Raising a lower bound with T1 and T2 operators, a few at a time: 6 electrons in 5 orbitals of the molecule C=CC(=C)N with its H6–C1–C2–C3 dihedral at 0°

The molecule C₄H₇N (SMILES C=CC(=C)N, with its heavy atoms numbered from the left), turned about its C1–C2 bond so that the dihedral H6–C1–C2–C3 is 0° (from 1°). Bond lengths in Å: C1–C2 1.33; C1–H7 1.08. We keep 6 electrons in 5 localized RHF/6-31G orbitals, and freeze the other 32. Filled in the mean field: 1 = σ(C1–H7), 2 = sp(N), 3 = π(C1–C2). Empty: 4 = π*(C1–C2), 5 = σ*(C1–H7).

Let a_p and b_p remove an up and a down electron from orbital p, and E_pq = a_p†a_q + b_p†b_q. Then H = Σ h_pq E_pq + ½ Σ (pq|rs) (E_pq E_rs − δ_qr E_ps) is defined by these rounded integrals, with h_pq = h_qp and (pq|rs) = (qp|rs) = (rs|pq). Any others are set to zero. That can drop small repulsion integrals. With that and the rounding, this H is only a model of the active space. Energies are in millihartree.
h11 = −2386, h22 = −1795, h33 = −1938, h44 = −1663, h55 = −1483, h13 = −1, h14 = −1, h15 = −176, h23 = −3, h24 = −1, h25 = −1, h34 = −169, h45 = 1
(11|11) = 691, (11|22) = 147, (11|33) = 368, (11|44) = 391, (11|55) = 645, (22|22) = 662, (22|33) = 193, (22|44) = 193, (22|55) = 150, (33|33) = 443, (33|44) = 456, (33|55) = 366, (44|44) = 493, (44|55) = 390, (55|55) = 651
(13|13) = 18, (14|14) = 24, (15|15) = 159, (34|34) = 135, (35|35) = 12, (45|45) = 18
(11|12) = 3, (11|15) = 3, (11|23) = −6, (11|24) = −2, (11|25) = −2, (11|34) = 109, (22|15) = 20, (22|23) = 2, (22|24) = −2, (22|25) = 5, (22|34) = −12, (33|15) = 73, (33|23) = −6, (33|24) = 3, (33|34) = −4, (44|15) = 86, (44|23) = −7, (44|24) = 3, (44|34) = −7, (55|12) = 3, (55|15) = −11, (55|23) = −6, (55|24) = −2, (55|25) = −2, (55|34) = 106
(13|14) = 20, (13|35) = 13, (13|45) = 15, (14|35) = 15, (14|45) = 18, (15|23) = −2, (15|34) = 36, (24|34) = −5, (35|45) = 14

E₀ is the lowest energy of this finite-basis H for N↑ = 3 up and N↓ = 3 down electrons. Write u_p = a_p†a_p and d_p = b_p†b_p for the occupations. ⟨H⟩ is linear in the moments, the expectation values of normal-ordered products, which make up the reduced density matrices (RDMs). As H is real, we can take the state to be real, so that a product and its adjoint have the same moment. We also average every state over exchanging up and down, so that ⟨d1⟩ = ⟨u1⟩ and so on. Minimizing ⟨H⟩ over all values of the moments that meet a chosen set of necessary conditions is a semidefinite program, and gives a lower bound (the variational 2-RDM method, or bootstrap).

The N-representability conditions that we impose are:
- Sum rules: ⟨(N↑ − 3)X⟩ = ⟨(N↓ − 3)X⟩ = 0, where X is 1, a_p†a_q or b_p†b_q.
- The square O†O has ⟨O†O⟩ ≥ 0 for every real combination O of the operators in a chosen basis, so that their moment matrix ⟨A†B⟩ is positive semidefinite. It has a block for each way of changing N↑ and N↓, up to exchanging them: a†a (with b†b and 1), a†b, aa, ba, a†a†, a†b†, a and a†. Complete blocks give the P (pair), Q (hole pair) and G (particle–hole) conditions.

For a cubic operator O, the three-body terms cancel in the anticommutator {O†, O} = O†O + OO†, which we take as its square. So ⟨{O†, O}⟩ ≥ 0 is one more condition on the same moments (Erdahl). Cubic operators in the basis get blocks of their own, with entries ⟨{A†, B}⟩. The blocks are a†aa (with b†ba) and b†aa, which if complete give the T2 condition, and aaa and baa, which give T1.

This H is small enough to diagonalize, so we do that first. To make a trial state, we take the main kets of the exact lowest state, and optimize and round their amplitudes. This trial state, which we don't normalize, gives an upper bound. In its kets, pq creates the singlet pair a_p†b_q† + a_q†b_p†, and pp creates a_p†b_p†.
ψ = 500|11 22 33⟩ − 95|11 22 44⟩ − 44|22 33 55⟩ + 10|13 22 45⟩ + 9|22 44 55⟩ − 6|22 33 44⟩ − 5|11 23 44⟩ − 2|11 22 55⟩ − 2|15 22 34⟩ + |15 22 44⟩
Its energy is U ≈ −7688.540, and its correlation energy, counted from its first ket, is 43. The orbitals hold 1.98, 2.00, 1.93, 0.07 and 0.02 electrons. By the gap we mean U minus the lower bound, and by a gain or loss a rise or fall of the lower bound. We also use E₀ to judge our progress and decide when to stop.

We start with every linear and quadratic operator in the basis. The bound is then −7690.174.

At each step we look for single operators or small groups that would rule out the current minimizer, and shortlist them, mainly by cheap estimates that use ψ. We try each candidate by solving again, and keep the one that raises the bound most per operator. Those that we show or work through are picked afterwards: the winner, and a sample that favours large gains and violations. Choices are made before rounding, and ties or very near ties are broken arbitrarily. Gains, losses and computed bounds follow from the rounded gaps, so a very small gain or loss shows as zero. Moments, matrix entries, weights and other diagnostics are each rounded from unrounded values, so they can disagree in the last digits, or show as zero when small. Numbers are computed in floating point unless they are called proved. Proved bounds are rounded outwards, and the windows between them come from the printed numbers, as do percentages. By the minimizer we mean the optimal moments, taken near their analytic centre if they aren't unique.

The dual solution is a certificate: it writes ⟨H⟩ as the bound plus nonnegative terms, such as weighted squares. A term's slack is its value in ψ, so the slacks add up to the gap and show where the bound, or ψ, falls short. In a tight certificate, an operator's square can therefore have a large weight only if the operator nearly annihilates ψ. A certificate's split into squares isn't unique, so squares that we quote in different places can come from different splits. If a square averages to −v at the minimizer, forcing it up to zero should raise the bound by about kv²/2, where k is its stiffness. A new operator often gains more than that, since it allows other squares too. One extra solve gives the stiffness of every square: 1/k = gᵀ(∇²Φ)⁻¹g, where g is the gradient of that average with respect to the independent moments, and Φ = −μ Σ log det is the interior-point solver's barrier, summed over the blocks and scalar inequalities, at the central path's point with μ = gap/200.

Step 1. The gap is 1.634. We try 12 candidates, and show 10.
Slack in each block or other part of the certificate, leaving out any that rounds to zero: a†a 1.06, a†b 0.15, ba 0.19, a†a† 0.11, a†b† 0.12.
(a) The minimizer has ⟨a1†b4†b5a3⟩ = −0.0072 (−0.0053 in ψ; coefficient 60 in ⟨H⟩, counting every term with this moment) and ⟨u1u5⟩ = 0 (0.0004 in ψ). For A = b1†a5a1 and B = b3†a4a1,
⟨{A†, A}⟩ = ⟨u1⟩ + ⟨u1u5⟩ − ⟨u1d1⟩ − ⟨u1d5⟩ = 0
⟨{A†, B}⟩ = −⟨a1†b4†b5a3⟩ = 0.0072, ⟨{B†, B}⟩ = ⟨u3⟩ + ⟨u1u4⟩ − ⟨u1d3⟩ − ⟨u3d4⟩ = 0.041
So O = A − 0.2B has ⟨{O†, O}⟩ = −0.0012, against 0.00032 in ψ.
Adding b1†a5a1 and b3†a4a1 would give the enlarged matrix the lowest eigenvalue −0.0012, whose eigenvector's square has stiffness 930000, which suggests a gain of 0.67. They gain 0.420, though neither helps alone.
(b) The minimizer has ⟨u4⟩ = 0.0369 (0.0361 in ψ) and ⟨a4†b5†b4a5⟩ = 0.0001 (0.0009 in ψ; coefficient 36 in ⟨H⟩). For A = b5a4a1, B = b4a5a1 and C = b5a5a3,
⟨{A†, A}⟩ = 1 − ⟨u1⟩ − ⟨u4⟩ − ⟨u5⟩ + ⟨u1u4⟩ + ⟨u1d5⟩ + ⟨u4d5⟩ = 0.0002
⟨{A†, B}⟩ = ⟨a4†b5†b4a5⟩ = 0.0001, ⟨{B†, B}⟩ = 1 − ⟨u1⟩ − ⟨u4⟩ − ⟨u5⟩ + ⟨u1u5⟩ + ⟨u1d4⟩ + ⟨u4d5⟩ = 0
⟨{A†, C}⟩ = ⟨a1†a4†a5a3⟩ = −0.008, ⟨{B†, C}⟩ = ⟨a1†b4†b5a3⟩ = −0.007, ⟨{C†, C}⟩ = 1 − ⟨u3⟩ − 2⟨u5⟩ + ⟨u3u5⟩ + ⟨u3d5⟩ + ⟨u5d5⟩ = 0.041
So O = A + B + 0.3C has ⟨{O†, O}⟩ = −0.0049, against 0.00047 in ψ.
Adding b5a4a1, b4a5a1 and b5a5a3 would give eigenvalue −0.0024 and stiffness 190000, so we expect 0.55. They gain 0.604, though none of them helps alone.
(c) The minimizer has ⟨a1†b3†b1a3⟩ = 0.0001 (0.0009 in ψ; coefficient 36 in ⟨H⟩) and ⟨u5⟩ = 0.0094 (0.0087 in ψ). For A = b3a5a1, B = b1a5a3 and C = b1a4a1,
⟨{A†, A}⟩ = 1 − ⟨u1⟩ − ⟨u3⟩ − ⟨u5⟩ + ⟨u1u5⟩ + ⟨u1d3⟩ + ⟨u3d5⟩ = 0
⟨{A†, B}⟩ = ⟨a1†b3†b1a3⟩ = 0.0001, ⟨{B†, B}⟩ = 1 − ⟨u1⟩ − ⟨u3⟩ − ⟨u5⟩ + ⟨u1d3⟩ + ⟨u1d5⟩ + ⟨u3u5⟩ = 0.0002
⟨{A†, C}⟩ = ⟨a1†b4†b5a3⟩ = −0.007, ⟨{B†, C}⟩ = ⟨a1†a4†a5a3⟩ = −0.008, ⟨{C†, C}⟩ = 1 − 2⟨u1⟩ − ⟨u4⟩ + ⟨u1u4⟩ + ⟨u1d1⟩ + ⟨u1d4⟩ = 0.041
So O = A + B + 0.3C has ⟨{O†, O}⟩ = −0.0049, against 0.00048 in ψ.
Adding b1a4a1, b3a5a1 and b1a5a3 would give eigenvalue −0.0024 and stiffness 230000, so we expect 0.66. They gain 0.685, though none of them helps alone.
Gains from other candidates: b1†a4a1 and b1†a5a3 → 0.376; b1†a5a1, b3†a4a1 and b3†a5a3 → 0.649; b4†a4a1, b4†a5a3 and b5†a5a1 → 0.569; b1a4a1 and b1a5a3 → 0.374; b3a4a1, b1a4a3 and b3a5a3 → 0.592; b4a5a1 and b5a5a3 → 0.402; b1a4a3 and b3a5a3 → 0.354.
We keep b1a4a1, b3a5a1 and b1a5a3.

Step 2. The gap is 0.949. We try 28 candidates, and show 8.
Slack by part: a†a 0.46, a†b 0.05, ba 0.09, a†a† 0.06, a†b† 0.14, baa 0.15.
(a) The minimizer has ⟨u4⟩ = 0.0373 (0.0361 in ψ) and ⟨a1†b1†b3a3⟩ = 0.0052 (0.0025 in ψ; coefficient 36 in ⟨H⟩). For A = b3a4a3 and B = b1a4a1,
⟨{A†, A}⟩ = 1 − 2⟨u3⟩ − ⟨u4⟩ + ⟨u3u4⟩ + ⟨u3d3⟩ + ⟨u3d4⟩ = −0.0003
⟨{A†, B}⟩ = ⟨a1†b1†b3a3⟩ = 0.0052, ⟨{B†, B}⟩ = 1 − 2⟨u1⟩ − ⟨u4⟩ + ⟨u1u4⟩ + ⟨u1d1⟩ + ⟨u1d4⟩ = 0.04
So O = A − 0.1B has ⟨{O†, O}⟩ = −0.00094, against 0.000071 in ψ.
Adding b3a4a3 would give eigenvalue −0.0014 and stiffness 550000, so we expect 0.54. It gains 0.425.
(b) The minimizer has ⟨u1u5⟩ = 0 (0.0004 in ψ). For A = b3†a5a1,
⟨{A†, A}⟩ = ⟨u3⟩ + ⟨u1u5⟩ − ⟨u1d3⟩ − ⟨u3d5⟩ = −0.00032
So O = A has ⟨{O†, O}⟩ = −0.00032, against 0.00015 in ψ.
Adding b3†a5a1 would give eigenvalue −0.00032 and stiffness 1200000, so we expect 0.061. It gains 0.071.
(c) The minimizer has ⟨a1†b1†b3a3⟩ = 0.0052 (0.0025 in ψ; coefficient 36 in ⟨H⟩). For A = a1†a4a3, B = b3†b1a4 and C = b5†b4a4,
⟨{A†, A}⟩ = ⟨u1⟩ − ⟨u1u3⟩ − ⟨u1u4⟩ + ⟨u3u4⟩ = 0.0005
⟨{A†, B}⟩ = −⟨a1†b1†b3a3⟩ = −0.0052, ⟨{B†, B}⟩ = ⟨u3⟩ − ⟨u1u3⟩ + ⟨u1d4⟩ − ⟨u3d4⟩ = 0.04
⟨{A†, C}⟩ = −⟨a1†b4†b5a3⟩ = 0.0056, ⟨{B†, C}⟩ = ⟨a1†a5†a4a3⟩ = 0.000, ⟨{C†, C}⟩ = ⟨u5⟩ − ⟨u4u5⟩ + ⟨u4d4⟩ − ⟨u4d5⟩ = 0.04
So O = A + 0.1B − 0.1C has ⟨{O†, O}⟩ = −0.00086, against 0.00021 in ψ.
Adding a1†a4a3, b3†b1a4 and b5†b4a4 would give eigenvalue −0.00092 and stiffness 920000, so we expect 0.39. They gain 0.396, though none of them helps alone.
Gains from other candidates: b1†a3a1 → 0.010; b1†a5a3 and b3†a5a1 → 0.420; b1†a5a3, b3†a5a1 and b3†a4a3 → 0.427; b4a4a3 → 0.006; b1a5a4 → 0.016.
We keep b3a4a3, which takes three electrons from π(C1–C2) and π*(C1–C2). Since b3a4a3 takes an electron from the nearly empty π*(C1–C2), and its adjoint puts an electron into the nearly full π(C1–C2), both nearly annihilate ψ, and its square averages to only 0.0002 there. The new certificate has b3a4a3 in the square of b3a4a3 − 0.19 b3a5a1 − 0.12 b1a4a1 − 0.08 b1a5a3, with weight 621.

Step 3. The gap is 0.524. We try 31 candidates, and show 11.
Slack by part: a†a 0.21, a†b 0.03, ba 0.03, a†a† 0.04, a†b† 0.08, baa 0.13.
Terms with most slack, taking at most one from each block: the square of u5 + d5 + 0.99 u1 − 1.76 + … with weight 108 has 0.12; the square of b3a5a1 + 0.43 b1a5a3 − 0.29 b3a4a3 + 0.24 b1a4a1 with weight 469 has 0.11.
(a) The minimizer has ⟨u3u5⟩ = 0.0074 (0.0080 in ψ) and ⟨a1†a4†a5a3⟩ = −0.0071 (−0.0064 in ψ; coefficient −84 in ⟨H⟩). For A = b1a5a3, B = b4a5a1 and C = b1a4a1,
⟨{A†, A}⟩ = 1 − ⟨u1⟩ − ⟨u3⟩ − ⟨u5⟩ + ⟨u1d3⟩ + ⟨u1d5⟩ + ⟨u3u5⟩ = 0.001229
⟨{A†, B}⟩ = ⟨a1†b3†b1a4⟩ = −0.00025, ⟨{B†, B}⟩ = 1 − ⟨u1⟩ − ⟨u4⟩ − ⟨u5⟩ + ⟨u1u5⟩ + ⟨u1d4⟩ + ⟨u4d5⟩ = 0.0011
⟨{A†, C}⟩ = ⟨a1†a4†a5a3⟩ = −0.00714, ⟨{B†, C}⟩ = ⟨a1†b4†b5a4⟩ = −0.0003, ⟨{C†, C}⟩ = 1 − 2⟨u1⟩ − ⟨u4⟩ + ⟨u1u4⟩ + ⟨u1d1⟩ + ⟨u1d4⟩ = 0.0414
So O = A + 0.2B + 0.17C has ⟨{O†, O}⟩ = −0.000079, against 0.00017 in ψ.
Adding b4a5a1 would give eigenvalue −0.000090 and stiffness 2000000, so we expect 0.008. It gains 0.021.
(b) The minimizer has ⟨u3u5⟩ = 0.0074 (0.0080 in ψ) and ⟨a1†a4†a5a3⟩ = −0.0071 (−0.0064 in ψ; coefficient −84 in ⟨H⟩). For A = b1a5a3, B = b1a4a1 and C = b5a5a4,
⟨{A†, A}⟩ = 1 − ⟨u1⟩ − ⟨u3⟩ − ⟨u5⟩ + ⟨u1d3⟩ + ⟨u1d5⟩ + ⟨u3u5⟩ = 0.00123
⟨{A†, B}⟩ = ⟨a1†a4†a5a3⟩ = −0.00714, ⟨{B†, B}⟩ = 1 − 2⟨u1⟩ − ⟨u4⟩ + ⟨u1u4⟩ + ⟨u1d1⟩ + ⟨u1d4⟩ = 0.0414
⟨{A†, C}⟩ = ⟨a1†b3†b4a5⟩ = −0.0261, ⟨{B†, C}⟩ = −⟨a1†b1†b5a5⟩ = 0.087, ⟨{C†, C}⟩ = 1 − ⟨u4⟩ − 2⟨u5⟩ + ⟨u4u5⟩ + ⟨u4d5⟩ + ⟨u5d5⟩ = 0.96
So O = A + 0.14B + 0.01C has ⟨{O†, O}⟩ = −0.00014, against 0.000018 in ψ.
Adding b5a5a4 would give eigenvalue −0.00028 and stiffness 4800000, so we expect 0.19. It gains 0.134.
(c) For A = b3†b5a1 and B = b3†b4a3,
⟨{A†, A}⟩ = ⟨u3⟩ − ⟨u1d3⟩ + ⟨u1d5⟩ − ⟨u3u5⟩ = 0.00013
⟨{A†, B}⟩ = ⟨a1†b5†b4a3⟩ = −0.00056, ⟨{B†, B}⟩ = ⟨u3⟩ − ⟨u3u4⟩ − ⟨u3d3⟩ + ⟨u3d4⟩ = 0.0012
So O = A + 0.4B has ⟨{O†, O}⟩ = −0.00013, against 0.000090 in ψ.
Adding b3†b5a1 and b3†b4a3 would give eigenvalue −0.00011 and stiffness 4000000, so we expect 0.024. They gain 0.024, though neither helps alone.
Gains from other candidates: b1†a4a3 and b4†a3a1 → 0.067; b1†a5a4 and b4†a5a1 → 0.062; b4†a5a1 and b5†a5a3 → 0.061; b5†a5a4 → 0.015; b5a3a1 → 0.090; b5a4a1 and b5a5a3 → 0.026; b4a4a2 → 0.007; b3a5a4 → 0.019.
We keep b5a5a4, which takes three electrons from π*(C1–C2) and σ*(C1–H7).

Step 4. The gap is 0.390. We try 30 candidates, and show 9.
Slack by part: a†a 0.212, a†b 0.059, ba 0.034, a†a† 0.019, a†b† 0.042, baa 0.024.
Terms with most slack: the square of a3†a4 + b3†b4 + 0.95 u5 − 1.6 + … with weight 94 has 0.11; the square of a3†b4 − 0.82 a1†b1 − 0.72 a1†b5 + 0.57 a4†b4 + … with weight 38 has 0.05.
(a) The minimizer has ⟨a1†b5†b3a4⟩ = −0.0005 (−0.0001 in ψ; coefficient 60 in ⟨H⟩). For A = b1†a4a3, B = b4†a5a4 and C = b3†a4a1,
⟨{A†, A}⟩ = ⟨u1⟩ − ⟨u1d3⟩ − ⟨u1d4⟩ + ⟨u3u4⟩ = 0.00000
⟨{A†, B}⟩ = ⟨a1†b5†b3a4⟩ = −0.00047, ⟨{B†, B}⟩ = ⟨u4⟩ + ⟨u4u5⟩ − ⟨u4d4⟩ − ⟨u4d5⟩ = 0.0002
⟨{A†, C}⟩ = −⟨a1†b1†b3a3⟩ = −0.0034, ⟨{B†, C}⟩ = ⟨a1†b4†b3a5⟩ = 0.0019, ⟨{C†, C}⟩ = ⟨u3⟩ + ⟨u1u4⟩ − ⟨u1d3⟩ − ⟨u3d4⟩ = 0.041
So O = A + 0.6B + 0.1C has ⟨{O†, O}⟩ = −0.00053, against 0.00013 in ψ.
Adding b1†a4a3, b3†a4a1 and b4†a5a4 would give eigenvalue −0.00046 and stiffness 810000, so we expect 0.086. They gain 0.075, though none of them helps alone.
(b) The minimizer has ⟨a3†a4⟩ = −0.0020 (−0.0001 in ψ; coefficient −676 in ⟨H⟩) and ⟨u4⟩ = 0.0366 (0.0361 in ψ). For A = b4a4a3 and B = b3a4a3,
⟨{A†, A}⟩ = 1 − ⟨u3⟩ − 2⟨u4⟩ + ⟨u3u4⟩ + ⟨u3d4⟩ + ⟨u4d4⟩ = 0.000172
⟨{A†, B}⟩ = −⟨a3†a4⟩ + ⟨d3a3†a4⟩ + ⟨d4a3†a4⟩ = 0.000261, ⟨{B†, B}⟩ = 1 − 2⟨u3⟩ − ⟨u4⟩ + ⟨u3u4⟩ + ⟨u3d3⟩ + ⟨u3d4⟩ = 0.00029
So O = A − 0.8B has ⟨{O†, O}⟩ = −0.000060, against 0.00035 in ψ.
Adding b4a4a3 would give eigenvalue −0.00022 and stiffness 1300000, so we expect 0.031. It gains 0.060.
(c) The minimizer has ⟨u3d5⟩ = 0.0072 (0.0078 in ψ) and ⟨a3†b5†b4a5⟩ = −0.0003 (0.0000 in ψ; coefficient 56 in ⟨H⟩). For A = b5a3a1, B = b4a5a1 and C = b5a5a3,
⟨{A†, A}⟩ = 1 − ⟨u1⟩ − ⟨u3⟩ − ⟨u5⟩ + ⟨u1u3⟩ + ⟨u1d5⟩ + ⟨u3d5⟩ = −0.00006
⟨{A†, B}⟩ = ⟨a3†b5†b4a5⟩ = −0.00035, ⟨{B†, B}⟩ = 1 − ⟨u1⟩ − ⟨u4⟩ − ⟨u5⟩ + ⟨u1u5⟩ + ⟨u1d4⟩ + ⟨u4d5⟩ = 0.0009
⟨{A†, C}⟩ = ⟨a1†a5⟩ − ⟨u3a1†a5⟩ − ⟨d5a1†a5⟩ = −0.0011, ⟨{B†, C}⟩ = ⟨a1†b4†b5a3⟩ = −0.0052, ⟨{C†, C}⟩ = 1 − ⟨u3⟩ − 2⟨u5⟩ + ⟨u3u5⟩ + ⟨u3d5⟩ + ⟨u5d5⟩ = 0.041
So O = A + 0.7B + 0.1C has ⟨{O†, O}⟩ = −0.00065, against 0.000066 in ψ.
Adding b5a3a1, b4a5a1 and b5a5a3 would give eigenvalue −0.00077 and stiffness 600000, so we expect 0.18. They gain 0.156, and separately they gain 0.075, 0.032 and 0.009.
Gains from other candidates: b3a3a1 → 0.007; b5a3a1 → 0.075; b1a5a1 → 0.001; b5a4a3 and b3a5a4 → 0.041; b5a5a3 → 0.009; b3a5a4 → 0.017.
We keep b5a3a1, which takes three electrons from σ(C1–H7), π(C1–C2) and σ*(C1–H7). Since b5a3a1 takes an electron from the nearly empty σ*(C1–H7), and its adjoint puts an electron into the nearly full σ(C1–H7), both nearly annihilate ψ, and its square averages to about 0 there. The new certificate has b5a3a1 in the square of b1a5a3 + 0.91 b5a3a1 − 0.38 b3a4a3 + 0.16 b1a4a1 + …, with weight 279, and its cross terms with b5a3a1 supply 80 of the coefficient 144 of ⟨a1†b4†b3a5⟩ in ⟨H⟩.

Step 5. The gap is 0.315. We try 28 candidates, and show 10.
(a) The minimizer has ⟨a3†b5†b4a5⟩ = −0.0005 (0.0000 in ψ; coefficient 56 in ⟨H⟩) and ⟨u4d4⟩ = 0.0357 (0.0351 in ψ). For A = b5†a5a4, B = b4†a4a3 and C = b5†a4a1,
⟨{A†, A}⟩ = ⟨u5⟩ + ⟨u4u5⟩ − ⟨u4d5⟩ − ⟨u5d5⟩ = 0.0000
⟨{A†, B}⟩ = ⟨a3†b5†b4a5⟩ = −0.00045, ⟨{B†, B}⟩ = ⟨u4⟩ + ⟨u3u4⟩ − ⟨u3d4⟩ − ⟨u4d4⟩ = 0.0007
⟨{A†, C}⟩ = −⟨u4a1†a5⟩ + ⟨d5a1†a5⟩ = 0.0009, ⟨{B†, C}⟩ = −⟨a1†b4†b5a3⟩ = 0.0050, ⟨{C†, C}⟩ = ⟨u5⟩ + ⟨u1u4⟩ − ⟨u1d5⟩ − ⟨u4d5⟩ = 0.04
So O = A + 0.9B − 0.1C has ⟨{O†, O}⟩ = −0.00092, against 0.00011 in ψ.
Adding b4†a4a3, b5†a4a1 and b5†a5a4 would give eigenvalue −0.00049 and stiffness 390000, so we expect 0.047. They gain 0.019, though none of them helps alone.
(b) The minimizer has ⟨a3†a4⟩ = −0.0021 (−0.0001 in ψ; coefficient −676 in ⟨H⟩) and ⟨u4⟩ = 0.0366 (0.0361 in ψ). For A = b5a3a1, B = b3a4a3, C = b4a4a3 and D = b1a4a1,
⟨{A†, A}⟩ = 1 − ⟨u1⟩ − ⟨u3⟩ − ⟨u5⟩ + ⟨u1u3⟩ + ⟨u1d5⟩ + ⟨u3d5⟩ = 0.00005
⟨{A†, B}⟩ = −⟨a1†b5†b3a4⟩ = 0.00009, ⟨{B†, B}⟩ = 1 − 2⟨u3⟩ − ⟨u4⟩ + ⟨u3u4⟩ + ⟨u3d3⟩ + ⟨u3d4⟩ = 0.00023
⟨{A†, C}⟩ = −⟨a1†b5†b4a4⟩ = 0.00030, ⟨{B†, C}⟩ = −⟨a3†a4⟩ + ⟨d3a3†a4⟩ + ⟨d4a3†a4⟩ = 0.00026, ⟨{C†, C}⟩ = 1 − ⟨u3⟩ − 2⟨u4⟩ + ⟨u3u4⟩ + ⟨u3d4⟩ + ⟨u4d4⟩ = 0.00031
⟨{A†, D}⟩ = ⟨a1†b4†b3a5⟩ = 0.0013, ⟨{B†, D}⟩ = ⟨a1†b1†b3a3⟩ = 0.0031, ⟨{C†, D}⟩ = ⟨a1†b1†b4a3⟩ = −0.0001, ⟨{D†, D}⟩ = 1 − 2⟨u1⟩ − ⟨u4⟩ + ⟨u1u4⟩ + ⟨u1d1⟩ + ⟨u1d4⟩ = 0.041
So O = A + 0.9B − 0.9C − 0.1D has ⟨{O†, O}⟩ = −0.00074, against 0.00024 in ψ.
Adding b4a4a3 would give eigenvalue −0.00036 and stiffness 670000, so we expect 0.043. It gains 0.067.
Gains from other candidates: b1†a4a3 and b3†a4a1 → 0.017; b1a3a1, b5a4a1 and b5a5a3 → 0.056; b3a3a1 → 0.011; b5a4a1, b4a5a1 and b5a5a3 → 0.087; b4a5a1 and b5a5a3 → 0.081; b5a5a3 → 0.002; b3a5a4 → 0.004; b4a5a4 → 0.004.
We keep b4a4a3, which takes three electrons from π(C1–C2) and π*(C1–C2).

Step 6. The gap is 0.248. We try 30 candidates.
Terms with most slack: the square of a1†a5 + b1†b5 + 0.16 a3†a4 + 0.16 b3†b4 + … with weight 366 has 0.06; the square of a3†b3 + 0.97 a1†b1 − 0.39 a3†b4 − 0.21 a4†b4 + … with weight 128 has 0.041; the square of a3†b4† − a4†b3† + 0.5 a1†b5† − 0.5 a5†b1† + … with weight 47 has 0.021.
As a check, we then solve for each operator not yet in block baa, with these gains: b1a2a1 → 0.000; b2a2a1 → 0.000; b3a2a1 → 0.000; b4a2a1 → 0.000; b5a2a1 → 0.001; b1a3a1 → 0.009; b2a3a1 → 0.000; b3a3a1 → 0.010; b4a3a1 → 0.001; b2a4a1 → 0.000; b3a4a1 → 0.001; b4a4a1 → 0.009; b5a4a1 → 0.035; b1a5a1 → 0.001; b2a5a1 → 0.002; b4a5a1 → 0.041; b5a5a1 → 0.003; b1a3a2 → 0.000; b2a3a2 → 0.000; b3a3a2 → 0.001; b4a3a2 → 0.003; b5a3a2 → 0.000; b1a4a2 → 0.000; b2a4a2 → 0.001; b3a4a2 → 0.002; b4a4a2 → 0.001; b5a4a2 → 0.000; b1a5a2 → 0.001; b2a5a2 → 0.000; b3a5a2 → 0.000; b4a5a2 → 0.000; b5a5a2 → 0.000; b1a4a3 → 0.001; b2a4a3 → 0.003; b5a4a3 → 0.001; b2a5a3 → 0.000; b3a5a3 → 0.003; b4a5a3 → 0.001; b5a5a3 → 0.023; b1a5a4 → 0.004; b2a5a4 → 0.000; b3a5a4 → 0.005; b4a5a4 → 0.003.
The best of these is also the best of our candidates. We keep b4a5a1, which takes three electrons from σ(C1–H7), π*(C1–C2) and σ*(C1–H7).

Step 7. The gap is 0.207. We try 26 candidates, and show 8.
Slack by part: a†a 0.115, a†b 0.024, ba 0.015, a†a† 0.001, a†b† 0.034, baa 0.018.
(a) For A = b3†a3a1 and B = b3†a2a1,
⟨{A†, A}⟩ = ⟨u3⟩ + ⟨u1u3⟩ − ⟨u1d3⟩ − ⟨u3d3⟩ = 0
⟨{A†, B}⟩ = ⟨u1a2†a3⟩ − ⟨d3a2†a3⟩ = 0.0020, ⟨{B†, B}⟩ = ⟨u3⟩ + ⟨u1u2⟩ − ⟨u1d3⟩ − ⟨u2d3⟩ = 0.034
So O = A − 0.06B has ⟨{O†, O}⟩ = −0.00012, against 0.000033 in ψ.
Adding b3†a2a1 and b3†a3a1 would give eigenvalue −0.00011 and stiffness 2300000, so we expect 0.014. They gain 0.012, though neither helps alone.
(b) The minimizer has ⟨d1a3†a4⟩ = −0.0020 (0.0000 in ψ; coefficient 436 in ⟨H⟩) and ⟨a1†a5⟩ = −0.0017 (−0.0003 in ψ; coefficient −704 in ⟨H⟩). For A = b5a3a1, B = b4a5a1, C = b3a5a1 and D = b5a5a3,
⟨{A†, A}⟩ = 1 − ⟨u1⟩ − ⟨u3⟩ − ⟨u5⟩ + ⟨u1u3⟩ + ⟨u1d5⟩ + ⟨u3d5⟩ = 0.00006
⟨{A†, B}⟩ = ⟨a3†b5†b4a5⟩ = −0.000001, ⟨{B†, B}⟩ = 1 − ⟨u1⟩ − ⟨u4⟩ − ⟨u5⟩ + ⟨u1u5⟩ + ⟨u1d4⟩ + ⟨u4d5⟩ = 0.00064
⟨{A†, C}⟩ = ⟨a3†b5†b3a5⟩ = −0.00020, ⟨{B†, C}⟩ = −⟨a3†a4⟩ + ⟨d1a3†a4⟩ + ⟨d5a3†a4⟩ = −0.00001, ⟨{C†, C}⟩ = 1 − ⟨u1⟩ − ⟨u3⟩ − ⟨u5⟩ + ⟨u1u5⟩ + ⟨u1d3⟩ + ⟨u3d5⟩ = 0.0006
⟨{A†, D}⟩ = ⟨a1†a5⟩ − ⟨u3a1†a5⟩ − ⟨d5a1†a5⟩ = −0.00110, ⟨{B†, D}⟩ = ⟨a1†b4†b5a3⟩ = −0.00485, ⟨{C†, D}⟩ = ⟨a1†b3†b5a3⟩ = −0.0001, ⟨{D†, D}⟩ = 1 − ⟨u3⟩ − 2⟨u5⟩ + ⟨u3u5⟩ + ⟨u3d5⟩ + ⟨u5d5⟩ = 0.042
So O = A + 0.7B + 0.3C + 0.1D has ⟨{O†, O}⟩ = −0.00018, against 0.000043 in ψ.
Adding b5a5a3 would give eigenvalue −0.00017 and stiffness 810000, so we expect 0.012. It gains 0.016.
(c) The minimizer has ⟨u4⟩ = 0.0365 (0.0361 in ψ) and ⟨u3d5⟩ = 0.00756 (0.00780 in ψ). For A = b3a5a4,
⟨{A†, A}⟩ = 1 − ⟨u3⟩ − ⟨u4⟩ − ⟨u5⟩ + ⟨u3d4⟩ + ⟨u3d5⟩ + ⟨u4u5⟩ = −0.00008
So O = A has ⟨{O†, O}⟩ = −0.000080, against 0.000031 in ψ.
Adding b3a5a4 would give eigenvalue −0.00013 and stiffness 190000, so we expect 0.002. It gains 0.002.
Gains from other candidates: b1†a4a3 and b4†a3a1 → 0.007; b4†a5a1, b5†a4a1 and b5†a5a3 → 0.014; b5a4a1 and b5a5a3 → 0.018; b4a4a2 → 0.004; b5a4a3 → 0.001.
We keep b5a5a3, which takes three electrons from π(C1–C2) and σ*(C1–H7).

Step 8. The gap is 0.191. We try 24 candidates, and show 11.
(a) For A = b3†a3a1 and B = b3†a2a1,
⟨{A†, A}⟩ = ⟨u3⟩ + ⟨u1u3⟩ − ⟨u1d3⟩ − ⟨u3d3⟩ = 0.00002
⟨{A†, B}⟩ = ⟨u1a2†a3⟩ − ⟨d3a2†a3⟩ = 0.0019, ⟨{B†, B}⟩ = ⟨u3⟩ + ⟨u1u2⟩ − ⟨u1d3⟩ − ⟨u2d3⟩ = 0.035
So O = A − 0.06B has ⟨{O†, O}⟩ = −0.000082, against 0.000033 in ψ.
Adding b3†a2a1 and b3†a3a1 would give eigenvalue −0.000088 and stiffness 2800000, so we expect 0.011. They gain 0.011, though neither helps alone.
(b) The minimizer has ⟨u3a1†a4⟩ = 0.006 (0.000 in ψ; coefficient 0 in ⟨H⟩) and ⟨d3a1†a4⟩ = 0.006 (0.000 in ψ; coefficient 0 in ⟨H⟩). For A = b3a4a3, B = b1a4a1 and C = b3a3a1,
⟨{A†, A}⟩ = 1 − 2⟨u3⟩ − ⟨u4⟩ + ⟨u3u4⟩ + ⟨u3d3⟩ + ⟨u3d4⟩ = 0.000182
⟨{A†, B}⟩ = ⟨a1†b1†b3a3⟩ = 0.00272, ⟨{B†, B}⟩ = 1 − 2⟨u1⟩ − ⟨u4⟩ + ⟨u1u4⟩ + ⟨u1d1⟩ + ⟨u1d4⟩ = 0.042
⟨{A†, C}⟩ = ⟨a1†a4⟩ − ⟨u3a1†a4⟩ − ⟨d3a1†a4⟩ = −0.0061, ⟨{B†, C}⟩ = ⟨a1†b4†b3a3⟩ = 0.001, ⟨{C†, C}⟩ = 1 − ⟨u1⟩ − 2⟨u3⟩ + ⟨u1u3⟩ + ⟨u1d3⟩ + ⟨u3d3⟩ = 0.96
So O = A − 0.06B + 0.006C has ⟨{O†, O}⟩ = −0.000033, against 0.000037 in ψ.
Adding b3a3a1 would give eigenvalue −0.000040 and stiffness 4300000, so we expect 0.003. It gains 0.009.
Gains from other candidates: b1†b3a1, b4†b3a4 and b5†b1a4 → 0.007; b2†a2a1 and b3†a3a1 → 0.005; b1a3a1 → 0.004; b3a3a1, b4a4a1 and b4a5a3 → 0.024; b4a3a1 → 0.000; b4a4a1 → 0.008; b5a4a1 → 0.002; b1a5a4 → 0.003; b3a5a4 → 0.006.
We keep b3a3a1, which takes three electrons from σ(C1–H7) and π(C1–C2).

Step 9. The gap is 0.182. We try 26 candidates, and show 9.
Terms with most slack: the square of a3†a4 + b3†b4 + 0.58 a1†a5 + 0.58 b1†b5 + … with weight 162 has 0.050; the square of a3†b4† − a4†b3† + 0.55 a1†b5† − 0.55 a5†b1† + … with weight 48 has 0.021.
(a) The minimizer has ⟨u4⟩ = 0.03630 (0.03609 in ψ) and ⟨a1†b4†b1a4⟩ = −0.00036 (−0.00015 in ψ; coefficient 48 in ⟨H⟩). For A = b4a5a1, B = b1a5a4 and C = b5a5a3,
⟨{A†, A}⟩ = 1 − ⟨u1⟩ − ⟨u4⟩ − ⟨u5⟩ + ⟨u1u5⟩ + ⟨u1d4⟩ + ⟨u4d5⟩ = 0.00064
⟨{A†, B}⟩ = ⟨a1†b4†b1a4⟩ = −0.00036, ⟨{B†, B}⟩ = 1 − ⟨u1⟩ − ⟨u4⟩ − ⟨u5⟩ + ⟨u1d4⟩ + ⟨u1d5⟩ + ⟨u4u5⟩ = 0.00013
⟨{A†, C}⟩ = ⟨a1†b4†b5a3⟩ = −0.0050, ⟨{B†, C}⟩ = ⟨a1†b4†b3a5⟩ = 0.0014, ⟨{C†, C}⟩ = 1 − ⟨u3⟩ − 2⟨u5⟩ + ⟨u3u5⟩ + ⟨u3d5⟩ + ⟨u5d5⟩ = 0.042
So O = A + 0.9B + 0.1C has ⟨{O†, O}⟩ = −0.00023, against 0.000066 in ψ.
Adding b1a5a4 would give eigenvalue −0.00014 and stiffness 390000, so we expect 0.004. It gains 0.007.
(b) The minimizer has ⟨u4⟩ = 0.03630 (0.03609 in ψ). For A = b3a5a4,
⟨{A†, A}⟩ = 1 − ⟨u3⟩ − ⟨u4⟩ − ⟨u5⟩ + ⟨u3d4⟩ + ⟨u3d5⟩ + ⟨u4u5⟩ = −0.00010
So O = A has ⟨{O†, O}⟩ = −0.00010, against 0.000031 in ψ.
Adding b3a5a4 would give eigenvalue −0.00013 and stiffness 690000, so we expect 0.006. It gains 0.014.
(c) The minimizer has ⟨u4⟩ = 0.03630 (0.03609 in ψ) and ⟨a1†a4†a5a3⟩ = −0.0068 (−0.0064 in ψ; coefficient −84 in ⟨H⟩). For A = b5a4a1, B = b4a5a1, C = b5a5a3 and D = b1a3a1,
⟨{A†, A}⟩ = 1 − ⟨u1⟩ − ⟨u4⟩ − ⟨u5⟩ + ⟨u1u4⟩ + ⟨u1d5⟩ + ⟨u4d5⟩ = 0.00116
⟨{A†, B}⟩ = ⟨a4†b5†b4a5⟩ = 0.00076, ⟨{B†, B}⟩ = 1 − ⟨u1⟩ − ⟨u4⟩ − ⟨u5⟩ + ⟨u1u5⟩ + ⟨u1d4⟩ + ⟨u4d5⟩ = 0.00064
⟨{A†, C}⟩ = ⟨a1†a4†a5a3⟩ = −0.00678, ⟨{B†, C}⟩ = ⟨a1†b4†b5a3⟩ = −0.00496, ⟨{C†, C}⟩ = 1 − ⟨u3⟩ − 2⟨u5⟩ + ⟨u3u5⟩ + ⟨u3d5⟩ + ⟨u5d5⟩ = 0.0421
⟨{A†, D}⟩ = ⟨a1†b3†b4a5⟩ = −0.0248, ⟨{B†, D}⟩ = ⟨a1†b3†b5a4⟩ = −0.0182, ⟨{C†, D}⟩ = −⟨a1†b1†b5a5⟩ = 0.087, ⟨{D†, D}⟩ = 1 − 2⟨u1⟩ − ⟨u3⟩ + ⟨u1u3⟩ + ⟨u1d1⟩ + ⟨u1d3⟩ = 0.96
So O = A + 0.8B + 0.2C + 0.02D has ⟨{O†, O}⟩ = −0.00032, against 0.000016 in ψ.
Adding b1a3a1 and b5a4a1 would give eigenvalue −0.00022 and stiffness 76000, so we expect 0.002. They gain 0.021, and separately they gain 0.004 and 0.003.
Gains from other candidates: b1†b3a1, b4†b3a4 and b5†b1a4 → 0.011; b1†a4a3 and b4†a5a4 → 0.010; b3†a2a1 and b3†a3a1 → 0.015; b1a5a1 → 0.001; b4a4a2 → 0.007; b3a5a3 → 0.001.
We keep b3a5a4, which takes three electrons from π(C1–C2), π*(C1–C2) and σ*(C1–H7). The new certificate has b3a5a4 in the square of b3a5a4 + 0.25 b5a3a1 + 0.005 b3a5a1 + …, with weight 202, and its cross terms with b3a5a4 supply −1.8 of the coefficient −4 of ⟨a1†a4⟩ in ⟨H⟩.

Step 10. The gap is 0.168. We try 28 candidates, and show 7.
add | lowest eigenvector of the enlarged matrix | eigenvalue −v | eigenvector's square in ψ | k | kv²/2 | gain
b1†a5a3, b3†a5a1 | b3†a5a1 + 0.07 b1†a5a3 | −0.000065 | 0.0000040 | 6100000 | 0.013 | 0.014
b4a2a1, b4a3a1, b1a4a3 | 0.9 b4a3a1 − 0.4 b1a4a3 + 0.1 b3a5a4 + 0.06 b4a4a3 + … | −0.00017 | 0.000049 | 490000 | 0.007 | 0.011
b4a3a1 | 0.6 b3a5a4 − 0.5 b4a5a1 − 0.4 b4a3a1 − 0.3 b4a4a3 + … | −0.000012 | 0.000048 | 870000 | <0.001 | 0.001
b3a3a2 | 0.7 b4a5a1 + 0.6 b4a4a3 + 0.3 b3a4a3 + 0.008 b3a3a2 + … | −0.000038 | 0.000011 | 23000000 | 0.017 | 0.018
b4a4a2 | 0.7 b4a5a1 + 0.6 b4a4a3 + 0.3 b3a4a3 − 0.04 b4a4a2 + … | −0.000037 | 0.000012 | 22000000 | 0.015 | 0.017
b1a5a4 | 0.7 b1a5a4 + 0.7 b4a5a1 + 0.1 b1a5a3 + 0.1 b4a4a3 + … | −0.00015 | 0.000032 | 410000 | 0.005 | 0.009
b4a5a4 | 0.8 b3a5a4 − 0.4 b4a5a1 + 0.4 b3a5a1 − 0.005 b4a5a4 + … | −0.000023 | 0.000042 | 8900000 | 0.002 | 0.003
We keep b3a3a2, which takes three electrons from sp(N) and π(C1–C2). The new certificate has b3a3a2 in the square of b4a5a1 + 0.81 b4a4a3 + 0.53 b3a5a1 + 0.009 b3a3a2 + …, with weight 367, and its cross terms with b3a3a2 supply −5.6 of the coefficient −20 of ⟨a2†b3†b4a4⟩ in ⟨H⟩.

Step 11. The gap is 0.150. We try 23 candidates, and show 10.
add | eigenvector | −v | in ψ | k | kv²/2 | gain
a1†a4a3, b1†b5a1, b1†b4a3 | 0.9 b1†b4a3 + 0.4 a1†a4a3 + 0.3 b1†b5a1 | −0.000084 | 0.000071 | 910000 | 0.003 | 0.004
b1†a5a1, b3†a4a1, b4†a5a4 | 0.8 b4†a5a4 − 0.6 b1†a5a1 + 0.04 b3†a4a1 | −0.00020 | 0.000026 | 400000 | 0.008 | 0.008
b1†a5a1, b4†a5a4 | 0.9 b4†a5a4 − 0.4 b1†a5a1 | −0.00017 | 0.000044 | 500000 | 0.007 | 0.008
b4a2a1, b4a3a1, b1a4a3 | 0.9 b4a3a1 − 0.4 b1a4a3 + 0.1 b3a5a4 − 0.05 b5a3a1 + … | −0.00018 | 0.000060 | 530000 | 0.009 | 0.015
b1a3a1 | 0.7 b4a5a1 − 0.4 b5a3a1 + 0.4 b1a5a3 + 0.013 b1a3a1 + … | −0.000037 | 0.000010 | 3400000 | 0.002 | 0.008
b4a4a1 | b3a5a4 + 0.06 b4a5a1 + 0.06 b4a4a1 + 0.03 b4a4a3 + … | −0.000028 | 0.0000067 | 28000000 | 0.011 | 0.007
b5a5a1 | 0.8 b3a5a4 + 0.4 b5a5a1 + 0.3 b3a5a1 + 0.2 b5a3a1 + … | −0.000037 | 0.0000056 | 1400000 | 0.001 | 0.010
b1a5a2 | 0.9 b1a5a3 − 0.2 b3a5a4 − 0.2 b3a4a3 − 0.09 b1a5a2 + … | −0.0000056 | 0.0000088 | 17000000 | <0.001 | 0.001
b1a5a4 | 0.8 b1a5a4 + 0.6 b4a5a1 + 0.1 b3a5a4 − 0.1 b3a4a3 + … | −0.00019 | 0.000026 | 470000 | 0.008 | 0.009
b4a5a4 | 0.8 b3a5a4 − 0.4 b4a5a1 − 0.3 b4a4a3 − 0.005 b4a5a4 + … | −0.000021 | 0.000037 | 14000000 | 0.003 | 0.005
We keep b5a5a1, which takes three electrons from σ(C1–H7) and σ*(C1–H7).

In tables, O combines the new operators, and perhaps some already in the basis, so that its square has a negative average at the minimizer.

Steps 12 to 14, showing only what we keep:
step | gap | add | O | ⟨{O†, O}⟩ | in ψ | gain
12 | 0.140 | b1a3a1 | (no short one found with round coefficients and a sizeable violation) | – | – | 0.009
13 | 0.131 | b4a5a3 | (no short one found with round coefficients and a sizeable violation) | – | – | 0.008
14 | 0.123 | b4a5a4 | b3a5a4 + 0.4 b5a5a1 − 0.007 b4a5a4 | −0.000036 | 0.000053 | 0.017

With 16 operators added, the bound is −7688.646 and the gap is 0.106. We stop here, because little is left to gain in this way.

To judge what completing one block would gain, we can add up kv²/2 over the negative eigenvectors that it would have at the last minimizer:
block | lowest eigenvalue | Σ kv²/2 | gain
a†aa | −0.00061 | 0.12 | 0.078
b†aa | −0.00041 | 0.027 | 0.037
aaa | 0 | 0 | 0.000
baa | −0.00042 | 0.027 | 0.037
Completing every cubic block would leave a gap of 0.028.

To see which of the first 13 choices still matter, we take each out of the final basis in turn:
operators | gain when added | loss if removed now
b1a4a1, b3a5a1, b1a5a3 | 0.685 | 0.364
b3a4a3 | 0.425 | 0.082
b5a5a4 | 0.134 | 0.099
b5a3a1 | 0.075 | 0.075
b4a4a3 | 0.067 | 0.016
b4a5a1 | 0.041 | 0.070
b5a5a3 | 0.016 | 0.054
b3a3a1 | 0.009 | 0.021
b3a5a4 | 0.014 | 0.057
b3a3a2 | 0.018 | 0.004
b5a5a1 | 0.010 | 0.027
b1a3a1 | 0.009 | 0.010
b4a5a3 | 0.008 | 0.018

A cheaper search takes the candidate with the highest score per operator at each step, without trying the others. Let −v be the lowest eigenvalue that the candidate's block would have at the minimizer, and s the average in ψ of that eigenvector's square. From the same start, each score picks up to 13 operators, and stops sooner if it finds no candidate that fits. These are its picks, and the gap after each:
By the violation v: b4†a4a1, b4†a5a3 and b5†a5a1 → 1.065; b5†a4a3 → 0.906; b3†a5a4 → 0.522; b5†a4a2 → 0.427; b4†a5a4 → 0.413; b1†a4a3 → 0.375; b4†a3a1 → 0.289; b1†a3a1 and b4†a4a3 → 0.279; b3†a5a1 → 0.272; b4†a5a1 → 0.244.
By the relative violation v/(v + s): b1a5a1 and b3a5a3 → 1.545; b1a4a3 → 0.805; b3a4a1 → 0.551; b4a3a1 → 0.521; b3a5a4 → 0.513; b4a2a1 → 0.506; b4a5a4 → 0.402; b1a4a2 → 0.316; b2a4a1 → 0.307; b5a3a1 → 0.306; b1†a3a1 → 0.298; b5†a5a3 → 0.285.
By their product v²/(v + s): b4†a4a1, b4†a5a3 and b5†a5a1 → 1.065; b5†a4a3 → 0.906; b3†a5a4 → 0.522; b5†a4a2 → 0.427; b4†a5a4 → 0.413; b1†a4a3 and b3†a4a1 → 0.283; b1†a5a1 → 0.265; b3†a5a3 and b4†a3a1 → 0.231; b2†a5a3 → 0.221.
By the estimate kv²/2, capped at gap × v/(v + s): b1†a5a1 and b3†a4a1 → 1.214; b1†a4a3 → 0.720; b3†a5a3 → 0.490; b4†a3a1 → 0.372; b4†a5a4 → 0.339; b2†a5a3 → 0.328; b1a5a1 and b3a5a3 → 0.317; b3a5a4 → 0.301; b5a5a1 and b4a5a3 → 0.268; b4a4a1 → 0.263.
The search above left 0.140 after 13 operators.

The sum-of-squares certificate for the conditions that we chose, rounded to rational numbers and verified in exact arithmetic, proves E₀ ≥ −7688.647. These are some of its main squares:
weight | operator | slack
754 | a1†b1† + 0.09 a5†b5† + 0.07 a3†b3† + 0.03 a4†b4† + … | 0.008
568 | a3†b3† + 0.19 a4†b4† + 0.03 a1†b5† + 0.03 a5†b1† + … | 0.005
399 | b5a5 + 0.09 b1a1 + 0.06 b4a4 − 0.05 b5a1 + … | 0.004
231 | a1†a5 + 0.78 b1†b5 + 0.34 a3†a4 + 0.21 b3†b4 + … | 0.024
819 | b1a5a3 + 0.24 b4a4a3 − 0.15 b3a4a3 + 0.14 b1a4a1 + … | 0.007
482 | b4a5a1 + 0.69 b3a5a1 + 0.2 b3a4a3 + 0.1 b5a5a3 + … | 0.004
To see why a1†b1† and a5†b5† go together, note that a1†b1†|22 33 55⟩ = a5†b5†|11 22 33⟩. These kets have amplitudes −44 and 500 in ψ, so they cancel in a1†b1† + 0.088 a5†b5†. Its square averages to 0.00014 in ψ, against 0.0078 for a1†b1† alone.
Note that a3†b3†|11 22 44⟩ = a4†b4†|11 22 33⟩. These kets have amplitudes −95 and 500 in ψ, so they cancel in a3†b3† + 0.19 a4†b4†. Its square averages to 0.00003 in ψ, against 0.035 for a3†b3† alone.
Note that b5a5|22 33 55⟩ = b1a1|11 22 33⟩. These kets have amplitudes −44 and 500 in ψ, so they cancel in b5a5 + 0.088 b1a1. Its square averages to 0.000018 in ψ, against 0.0077 for b5a5 alone.

With the trial state, we have proved −7688.647 ≤ E₀ ≤ −7688.540, a window of 0.107, or 0.25% of ψ's correlation energy. Our earlier diagonalization gave E₀ ≈ −7688.567, so the lower bound is off by 0.080 and the upper by 0.027.